Onsager's bound for 75 ions in a round harmonic trap

75 classical point ions move in three dimensions: 50 of kind A (charge q = 3, stiffness s = 1) and 25 of kind B (charge q = 1, stiffness s = 2). A pair at distance r has the energy qq′/r, and the trap gives each particle qsρ²/2, where ρ is its distance from the centre. Enclose the lowest energy E₀.

Bounds are rounded outwards (lower ones down, upper ones up). Percentage gaps come from the printed bounds.

Onsager's idea is to smear each charge over a ball of radius a. By Newton's theorem that can only lower the repulsions, and it adds the self-energy 3q²/(5a). The result is a charged fluid, whose energy is convex in its density, so it can't lie below the fluid's equilibrium.

The fluid. A layer that encloses the charge y balances at ρ³ = y/s, and adds (3/2)(sy²)^(1/3) per unit charge, whose integral is 0.9(sy⁵)^(1/3). Stiffer kinds lie inside, with empty gaps between them.
kind | y | ρ | energy
B | 0 to 25 | 0 to 2.321 | 242.37
A | 25 to 175 | 2.924 to 5.593 | 4735.27
The total is 4977.64.

Smearing also raises a particle's trap energy by (3/10)qsa². The two costs are least at a³ = q/s, when the ball has the fluid's density, and then total 0.9q²/a. The table uses the unrounded a.
kind | a | cost each | cost in all
A | 1.4422 | 5.61623 | 280.81
B | 0.7937 | 1.13393 | 28.35
Subtracting 309.16 gives E₀ ≥ 4668.48.

The best of 300 numerical descents gives 4668.48 ≤ E₀ ≤ 4676.66. Its particles lie at these ρ:
kind | fluid | crystal | 2a | median distance to the nearest particle of any kind
A | 2.92–5.59 | 50 at 4.43–4.49 | 2.88 | 2.25
B | 0.00–2.32 | 2 at 0.53, 23 at 1.72–1.82 | 1.59 | 1.28

Overlapping balls account for 24.5% of the gap (uncertified, from unrounded values): 144 AA pairs within 2.88, the closest at 2.20 (22.9%) and 78 BB pairs within 1.59, the closest at 1.05 (1.6%). The rest is the smeared crystal's energy above the fluid's. Relative to the correlation energy, 301.0, by which the crystal undercuts the 4977.64 of the fluid, the gap is 2.7%. Other shapes, each at its best size, do no better:
smearing | lower bound | gap
hollow spheres | 4653.0 | 7.9%
Gaussian clouds | 4657.9 | 6.2%
balls of one radius, 1.334 | 4657.2 | 6.5%

By the virial theorem the trap holds a third of E₀, so in any ground state its energy is between 1556.16 and 1558.89.